Effective mass along ∇z from the ground state's density, in an orthorhombic lattice with space group Pnnn

In the infinite continuum, H = −∇² + (∇²√ρ)/√ρ has ground state √ρ, where

ρ = 1 + 0.4 C₁ + 0.4 C₂ − 0.8 C₃
C₁ = sin x sin z
C₂ = sin y sin z
C₃ = cos x cos y cos z

The coordinates are the phases of the reciprocal basis vectors, in which ∇² = ∂x² + 1.5∂y² + 0.5∂z². For small k along ∇z the lowest band is φ|k|². Bound φ = m/m*, which is also a mean-field condensate's superfluid fraction at this density.

Bounds are rounded outwards (lower ones down, upper ones up). Percentages come from the printed numbers.

For periodic u, the state √ρ exp(iκ(z + u)) has energy κ²J, where J = ⟨ρ|∇(z + u)|²⟩ is a mean over the cell. The best u is exact to order κ², so φ = min J/0.5. Subdividing the cell proves 0.19 ≤ ρ ≤ 1.81, so φ ≥ 0.19. By Cauchy–Schwarz, any conserved current also gives a lower bound. A uniform one gives φ ≥ 1/⟨1/ρ⟩ ≥ 0.79, and straight streamlines (Leggett) the mean of each line's harmonic mean, φ ≥ 0.81. At fixed z, ρ averages to 1, so no u(z) improves on φ ≤ 1.

Any u has a residual r = ∇·ρ∇(z + u), and correcting it would lower J by exactly ⟨r (−∇·ρ∇)⁻¹ r⟩. Replacing ρ there by its extremes puts the minimum between J − R/0.19 and J − R/1.81, where R = ⟨r (−∇²)⁻¹ r⟩. These twelve waves are needed, with −∇²f = tf:

wave | t | mean square
f₁ = sin x cos z | 1.5 | 1/4
f₂ = sin y cos z | 2 | 1/4
f₃ = cos x cos y sin z | 3 | 1/8
f₄ = sin 2z | 2 | 1/2
f₅ = sin x sin y sin 2z | 4.5 | 1/8
f₆ = sin 2x cos y | 5.5 | 1/4
f₇ = cos 2x sin 2z | 6 | 1/4
f₈ = cos x sin 2y | 7 | 1/4
f₉ = sin 2x cos y cos 2z | 7.5 | 1/8
f₁₀ = cos 2y sin 2z | 8 | 1/4
f₁₁ = cos x sin 2y cos 2z | 9 | 1/8
f₁₂ = cos 2x cos 2y sin 2z | 12 | 1/8

∇z·∇C₁ = 0.5 f₁, ∇z·∇C₂ = 0.5 f₂ and ∇z·∇C₃ = −0.5 f₃. So u = 0 has r = 0.2 f₁ + 0.2 f₂ + 0.4 f₃ and R = 0.2²×(1/4)/1.5 + 0.2²×(1/4)/2 + 0.4²×(1/8)/3 ≈ 0.01833, giving 0.807 ≤ φ ≤ 0.980, which gains nothing from below. Next vary u in f₁, f₂ and f₃.

−∇·(C₁∇f₁) = (1/4) f₄ − (3/4) f₇
−∇·(C₂∇f₁) = f₅
−∇·(C₃∇f₁) = (1/2) f₆ + (3/4) f₉
−∇·(C₁∇f₂) = (5/4) f₅
−∇·(C₂∇f₂) = (1/4) f₄ − f₁₀
−∇·(C₃∇f₂) = (3/4) f₈ + f₁₁
−∇·(C₁∇f₃) = (7/8) f₆ − (9/8) f₉
−∇·(C₂∇f₃) = f₈ − (5/4) f₁₁
−∇·(C₃∇f₃) = (1/8) f₄ + (3/8) f₇ + (1/2) f₁₀ + (3/4) f₁₂

With coefficients c₁, c₂ and c₃, J = 0.5 − 0.1 c₁ − 0.1 c₂ − 0.1 c₃ + 0.375 c₁² + 0.5 c₂² + 0.375 c₃². Near its minimum, u = 0.13 f₁ + 0.1 f₂ + 0.13 f₃ has J ≈ 0.4817 and
r = 0.005 f₁ + 0.01 f₃ − 0.01 f₄ − 0.102 f₅ + 0.0065 f₆ + 0.078 f₇ + 0.008 f₈ + 0.1365 f₉ + 0.092 f₁₀ + 0.145 f₁₁ + 0.078 f₁₂.
Then R ≈ 0.00151 (its largest parts being 21% from f₉, 19% from f₁₁ and 19% from f₅), so 0.947 ≤ φ ≤ 0.962. The best u has the symmetry of ∇z·∇ρ, and all such waves up to a cutoff give:

symmetrized waves in u | J/0.5 ≤ | φ ≥ | φ ≤ | width/(1 − φ) | time
4 with t ≤ 3 | 0.964 | 0.947 | 0.962 | 37% | 1 ms
10 with t ≤ 6 | 0.9621 | 0.9511 | 0.9609 | 24% | 5 ms
22 with t ≤ 11 | 0.9600 | 0.9575 | 0.9598 | 5.7% | 1 ms
50 with t ≤ 18 | 0.95953 | 0.95883 | 0.95946 | 1.5% | 1 ms
112 with t ≤ 32.5 | 0.959364 | 0.959279 | 0.959355 | 0.19% | 6 ms
248 with t ≤ 55 | 0.9593422 | 0.9593351 | 0.9593414 | 0.015% | 9 ms
547 with t ≤ 94 | 0.95934023 | 0.95933977 | 0.95934018 | 0.0010% | 36 ms

So 1.04238310 ≤ m*/m ≤ 1.04238356. Second order in ρ − 1 gives 1 − 0.01833/0.5, which is provably too high, by about 9.8% of 1 − φ. Along ∇x, φ lies in [0.9416, 0.9417], so that direction is heavier. Along ∇y, φ lies in [0.9223, 0.9224], so that direction is heavier.

Changing the modulation gives:

ρ | second order | certified φ
1 + 0.2 C₁ + 0.2 C₂ − 0.4 C₃ | 0.9908 | [0.9906, 0.9907]
1 + 0.4 C₂ − 0.8 C₃ | 0.9767 | [0.9749, 0.9750]
1 + 0.4 C₁ − 0.8 C₃ | 0.9733 | [0.9715, 0.9716]
1 + 0.4 C₁ + 0.4 C₂ | 0.9767 | [0.9753, 0.9754]